Lattice gas on the square lattice of alternating rows, with V₁, V₁′, V₁″, V₃, ε_A and ε_B

The infinite square lattice of alternating rows consists of the integer points (x, y), of type A for even y and B for odd y, with metric R² = x² + y². Each site has an occupation n = 0 or 1, and H = Σ V nᵢnⱼ, counting each pair once, with couplings labelled by symmetry class. A particle also costs ε_A on type A and ε_B on type B.

class | R² | example | pairs per site
1 | 1 | (0,0) to (0,1), A–B | 1
1′ | 1 | (0,0) to (1,0), A–A | 1/2
1″ | 1 | (0,1) to (1,1), B–B | 1/2
3 | 4 | (0,0) to (0,2), A–A, ends share 1 class-1 neighbour | 1/2

Bound the least energy per site E₀ at each density θ from 0 to 1, for (V₁, V₁′, V₁″, V₃, ε_A, ε_B) = (10, 6, 11, 6, 9, 0), (20, 7, 8, 6, 0, 2) and (6, 3, 5, 3, 0, 2).

With spatial averages θ = ⟨n⟩ and P = ⟨nᵢnⱼ⟩, the energy per site is E = V₁P₁ + (1/2)V₁′P₁′ + (1/2)V₁″P₁″ + (1/2)V₃P₃ + (1/2)ε_A θ_A + (1/2)ε_B θ_B. An inequality that holds in every state of a small cluster can be averaged over all the cluster's symmetry images. That makes it a linear constraint on these moments in any configuration, periodic or not. Below, a, b, c, … are the values on a cluster's sites, in order, and brackets give the classes of their pairs. Coexisting domains of two structures attain the chord between their points (θ, E). Kanamori's method proves a chord to be E₀ by writing E minus the chord as a sum of nonnegative terms. Overall θ = (θ_A + θ_B)/2.

For (10, 6, 11, 6, 9, 0), E = (9/2)θ_A + 10P₁ + 3P₁′ + (11/2)P₁″ + 3P₃. A search of periodic cells suggests these structures, with moments (θ_A, θ_B, P₁, P₁′, P₁″, P₃):
I: the empty lattice; (0, 0, 0, 0, 0, 0); θ = 0, E = 0
II: particles only where 2x + y ≡ 1 mod 4 (4-site cell); (0, 1/2, 0, 0, 0, 0); θ = 1/4, E = 0
III: particles only where 4x + y ≡ 0, 3, 5 mod 8 (8-site cell); (1/4, 1/2, 0, 0, 0, 0); θ = 3/8, E = 9/8
IV: particles only where x + y ≡ 0 mod 2 (4-site cell); (1/2, 1/2, 0, 0, 0, 1/2); θ = 1/2, E = 15/4
V: vacancies only where 2x + y ≡ 0 mod 4 (4-site cell); (1/2, 1, 1/2, 0, 1, 0); θ = 3/4, E = 51/4
VI: the full lattice; (1, 1, 1, 1, 1, 1); θ = 1, E = 26

Chord I–II is exact, as E = (9/2)θ_A + 10P₁ + 3P₁′ + (11/2)P₁″ + 3P₃ ≥ 0.
On the pair a (0,1), b (1,1) [types BB; in class 1″], L₁ = ⟨(1−a)(1−b)⟩ = 1 − 2θ_B + P₁″ ≥ 0.
Chord II–III is exact, as E − (9θ − 9/4) = (9/4)L₁ + 10P₁ + 3P₁′ + (13/4)P₁″ + 3P₃ ≥ 0.
On the straight row a (0,0), b (0,1), c (0,2) [types ABA; ab, bc in class 1; ac in 3], the integer N = a+b+c has ⟨N⟩ = 2θ_A + θ_B and ⟨N²⟩ = 2θ_A + θ_B + 4P₁ + 2P₃, so (N−1)(N−2) ≥ 0 gives L₂ = 1 − 2θ_A − θ_B + 2P₁ + P₃ ≥ 0.
Chord III–IV is exact, as E − (21θ − 27/4) = (15/4)L₁ + 3L₂ + 4P₁ + 3P₁′ + (7/4)P₁″ ≥ 0.
On (0,0), (1,0) [types AA; in class 1′], L₃ = ⟨(1−a)(1−b)⟩ = 1 − 2θ_A + P₁′ ≥ 0.
On (0,0), (0,1) [types AB; in class 1], L₄ = ⟨(1−a)(1−b)⟩ = 1 − θ_A − θ_B + P₁ ≥ 0.
Chord IV–V is exact, as E − (36θ − 57/4) = (11/2)L₁ + 3L₂ + (7/4)L₃ + 4L₄ + (5/4)P₁′ ≥ 0.
On (0,0), (0,2) [types AA; in class 3], L₅ = ⟨(1−a)(1−b)⟩ = 1 − 2θ_A + P₃ ≥ 0.
Chord V–VI is exact, as E − (53θ − 27) = (11/2)L₁ + 3L₃ + 10L₄ + 3L₅ + (11/2)(1 − θ_B) ≥ 0.

So at chemical potential μ the ground state has θ = 1/4 for 0 < μ < 9, θ = 3/8 for 9 < μ < 21, θ = 1/2 for 21 < μ < 36 and θ = 3/4 for 36 < μ < 53. A linear program at fixed θ also bounds E₀, starting from the range that the one-site moments leave each term alone (Fréchet's inequalities). The table gives its bound at the θ of II, III, IV and V as larger clusters are admitted, and the worst gap there, relative to the 31/8 by which IV beats a random arrangement with the same θ, which has E = 61/8.

θ | 1/4 | 3/8 | 1/2 | 3/4 | gap
each term alone (Fréchet) | 0 | 9/8 | 9/4 | 51/4 | 39%
plus L on ≤ 3 sites | 0 | 9/8 | 15/4 | 51/4 | 0

For (20, 7, 8, 6, 0, 2), E = θ_B + 20P₁ + (7/2)P₁′ + 4P₁″ + 3P₃. The candidates are:
I: θ = 0, E = 0
VII: particles only where 2x + y ≡ 0 mod 4 (4-site cell); (1/2, 0, 0, 0, 0, 0); θ = 1/4, E = 0
III: θ = 3/8, E = 1/2
IV: θ = 1/2, E = 2
V: θ = 3/4, E = 15
VI: θ = 1, E = 63/2

Chord I–VII is exact, as E = θ_B + 20P₁ + (7/2)P₁′ + 4P₁″ + 3P₃ ≥ 0.
Chord VII–III is exact, as E − (4θ − 1) = L₂ + 18P₁ + (7/2)P₁′ + 4P₁″ + 2P₃ ≥ 0.
Chord III–IV is exact, as E − (12θ − 4) = L₁ + 3L₂ + 14P₁ + (7/2)P₁′ + 3P₁″ ≥ 0.
Chord IV–V is exact, as E − (52θ − 24) = 4L₁ + 3L₂ + 3L₃ + 14L₄ + (1/2)P₁′ ≥ 0.
Chord V–VI is exact, as E − (66θ − 69/2) = 4L₁ + (7/2)L₃ + 20L₄ + 3L₅ + 4(1 − θ_B) ≥ 0.
So θ = 1/4 for 0 < μ < 4, θ = 3/8 for 4 < μ < 12, θ = 1/2 for 12 < μ < 52 and θ = 3/4 for 52 < μ < 66. At θ = 1/2 the linear program's bound, with Fréchet's inequalities always kept, drops from 2 to 1/2 without L₂. No other single L matters there.

For (6, 3, 5, 3, 0, 2), E = θ_B + 6P₁ + (3/2)P₁′ + (5/2)P₁″ + (3/2)P₃. The candidates are:
I: θ = 0, E = 0
VII: θ = 1/4, E = 0
III: θ = 3/8, E = 1/2
IV: θ = 1/2, E = 5/4
VIII: vacancies only where 4x + y ≡ 0, 3, 5 mod 8 (8-site cell); (3/4, 1/2, 1/4, 1/2, 0, 1/2); θ = 5/8, E = 7/2
VI: θ = 1, E = 25/2

Chord I–VII is exact, as E = θ_B + 6P₁ + (3/2)P₁′ + (5/2)P₁″ + (3/2)P₃ ≥ 0.
Chord VII–III is exact, as E − (4θ − 1) = L₂ + 4P₁ + (3/2)P₁′ + (5/2)P₁″ + (1/2)P₃ ≥ 0.
Chord III–IV is exact, as E − (6θ − 7/4) = (1/4)L₁ + (3/2)L₂ + 3P₁ + (3/2)P₁′ + (9/4)P₁″ ≥ 0.
Chord IV–VIII is exact, as E − (18θ − 31/4) = (7/4)L₁ + (3/2)L₂ + (3/2)L₃ + 3L₄ + (3/4)P₁″ ≥ 0.
Chord VIII–VI is exact, as E − (24θ − 23/2) = (5/2)L₁ + (3/2)L₃ + 6L₄ + (3/2)L₅ ≥ 0.
So θ = 1/4 for 0 < μ < 4, θ = 3/8 for 4 < μ < 6, θ = 1/2 for 6 < μ < 18 and θ = 5/8 for 18 < μ < 24. At θ = 1/2 the linear program's bound drops from 5/4 to 1/2 without L₂. No other single L matters there.

The searches whose results were kept took 0.2 s.